The 4sσ level of NeLi¹²⁺ at R = 0.5 bohr

An electron in ℝ³ has H = −½Δ − 10/r_A − 3/r_B in atomic units, with A and B fixed 0.5 apart. In ξ = (r_A+r_B)/0.5 and η = (r_B−r_A)/0.5, 4sσ has axial angular momentum m = 0, 3 nodes in ξ and no node in η. We enclose the 4sσ eigenvalue E.

Bounds are rounded outwards (lower ones down, upper ones up). Gaps and percentages come from the printed numbers, unless stated otherwise.

At R = 0 the level is the 4s state of charge 13, at −169/32. At large R, 4sσ becomes A's n = 4 parabolic state with n₁ = 3, n₂ = 0, at −25/8.

With E = −8p², 2r_Ar_B(H−E) splits into
X = −∂(ξ²−1)∂ + p²(ξ²−1) − 6.5ξ on ξ > 1 and Y = −∂(1−η²)∂ + p²(1−η²) − 3.5η on |η| < 1.
Let α be X's fourth eigenvalue, and β Y's lowest. Both grow with p, and they cancel at the p of 4sσ. So any p and λ with α ≥ λ ≥ −β prove E ≥ −8p², and the reverse inequalities prove the reverse.

For a lower bound take p = 0.8 and λ = 1.5, and put ν = 6.5/2p = 65/16 and x = 1.6(ξ−1). Expand in Laguerre functions, f = e^(−x/2) Σ cₖLₖ(x). X is the diagonal 3.2(k+1/2) − ν(ν−1) − 6.5, plus D†D with D = x d/dx + x/2 − 49/16. D†D is a sum of squares that link neighbouring k. Dropping the squares that reach k ≥ 6 can only lower X − 1.5. It leaves a diagonal tail ≥ 0.358 and this form, exact in the proof and rounded here:
−18.84c₀² − 15.64c₁² − 12.44c₂² − 9.241c₃² − 6.041c₄² − 2.841c₅² + (3.063c₀ + c₁)² + (2.063c₁ + 2c₂)² + (1.063c₂ + 3c₃)² + (0.0625c₃ + 4c₄)² + (−0.9375c₄ + 5c₅)².
Gaussian elimination, here and below on the exact form, gives the pivots −9.46 (c₀), −9.40 (c₁), −5.50 (c₂), 1.61 (c₃), 10.8 (c₄), 20.1 (c₅). Each negative one counts an eigenvalue under λ, and with 3 negative pivots, α ≥ 1.5.

On series Σ (2l+1)uₗPₗ(η) of Legendre polynomials, Y + 1.5 has the form Σ [(2l+1)(l²+l−2)uₗ² + 3.5(l+1)(uₗ−uₗ₊₁)² + 0.64(l+1)(l+2)(uₗ−uₗ₊₂)²/(2l+3)]. Dropping the squares that reach l ≥ 4 leaves a tail ≥ 18 and this symmetric 4×4 band matrix:
l | diagonal | to l+1 | to l+2 | pivot
0 | 1.927 | −3.5 | −0.4267 | 1.93
1 | 11.27 | −7 | −0.768 | 4.91
2 | 37.93 | −10.5 | – | 25.5
3 | 81.27 | – | – | 75.8
With no negative pivot, β ≥ −1.5 and E ≥ −8(0.8)² ≥ −5.12.

For an upper bound keep every square, but set the coefficients with k ≥ 6 or l ≥ 4 to zero, which can only raise α and β. At p = 0.752, λ = 1.1 and ν = 1625/376, X − 1.1 gives
−20.45c₀² − 17.44c₁² − 14.44c₂² − 11.43c₃² − 8.420c₄² − 5.412c₅² + (3.322c₀ + c₁)² + (2.322c₁ + 2c₂)² + (1.322c₂ + 3c₃)² + (0.3218c₃ + 4c₄)² + (−0.6782c₄ + 5c₅)² + (−1.678c₅)²,
with pivots −9.42 (c₀), −9.88 (c₁), −6.51 (c₂), 0.0919 (c₃), −9.98 (c₄), 23.6 (c₅), so α < 1.1. Y + 1.1 gives Σ [(2l+1)(l²+l−2.4)uₗ² + 3.5(l+1)(uₗ−uₗ₊₁)² + 0.565504(l+1)(l+2)(uₗ−uₗ₊₂)²/(2l+3)], which is about −0.048 at (u₀, u₁, u₂, u₃) = (12, 5, 1, 0). So β < −1.1 and E < −4.52.

Keeping N Laguerre and L Legendre terms, and tuning p, gives these bounds on E. The spreads are the distances between the two bounds on α, and on β, at the true p.
N | L | α spread | β spread | lower | upper | gap/(−E) | time
0 | 0 | – | – | −9.93 | none | – | 5 ms
5 | 2 | 5 | 1 | −6.00 | −4.49 | 33% | 6 ms
6 | 4 | 2 | 0.008 | −4.97 | −4.55 | 9.2% | 8 ms
8 | 4 | 7×10⁻⁵ | 0.008 | −4.5587 | −4.5560 | 0.059% | 7 ms
8 | 6 | 7×10⁻⁵ | 2×10⁻⁶ | −4.556170 | −4.556145 | 0.00055% | 7 ms
10 | 6 | 6×10⁻⁶ | 2×10⁻⁶ | −4.5561670 | −4.5561641 | 6.4×10⁻⁵% | 7 ms
13 | 8 | 2×10⁻⁷ | 1×10⁻¹⁰ | −4.556165757 | −4.556165678 | 1.7×10⁻⁶% | 8 ms
The first row, with no squares, solves 14p + 3.25/p − 10.5625/p² = 10. With long cuts but one whole group of squares omitted, the bound is −8.37 without D†D (84% too low), −5.26 without 3.5(1−η) (15% too low) and −4.651 without p²(1−η²) (2.1% too low).

Uncertified, the eigenfunctions of X and Y for 4sσ have ⟨ξ⟩ = 3.751, ⟨ξ²⟩ = 25.02, ⟨η⟩ = 0.636 and ⟨η²⟩ = 0.516. So ⟨1/r_A⟩ = 4(3.751 + 0.636)/(25.02 − 0.516) = 0.716, ⟨1/r_B⟩ = 4(3.751 − 0.636)/(25.02 − 0.516) = 0.508. Their unrounded values give ⟨−½Δ⟩ = 4.13 and, by the virial theorem, dE/dR = 0.85.

Stretching NeLi¹²⁺ in 4sσ, cuts that reach a gap of 0.01% before rounding give:
R | p | N | L | E
0.25 | 0.39 | 11 | 4 | [−4.8295, −4.8293]
0.5 | 0.75 | 7 | 5 | [−4.5563, −4.5560]
0.8 | 1.2 | 6 | 6 | [−4.3484, −4.3481]
1.2 | 1.7 | 6 | 6 | [−4.1612, −4.1608]
2 | 2.8 | 6 | 7 | [−3.9272, −3.9268]
4 | 5.4 | 5 | 9 | [−3.6443, −3.6439]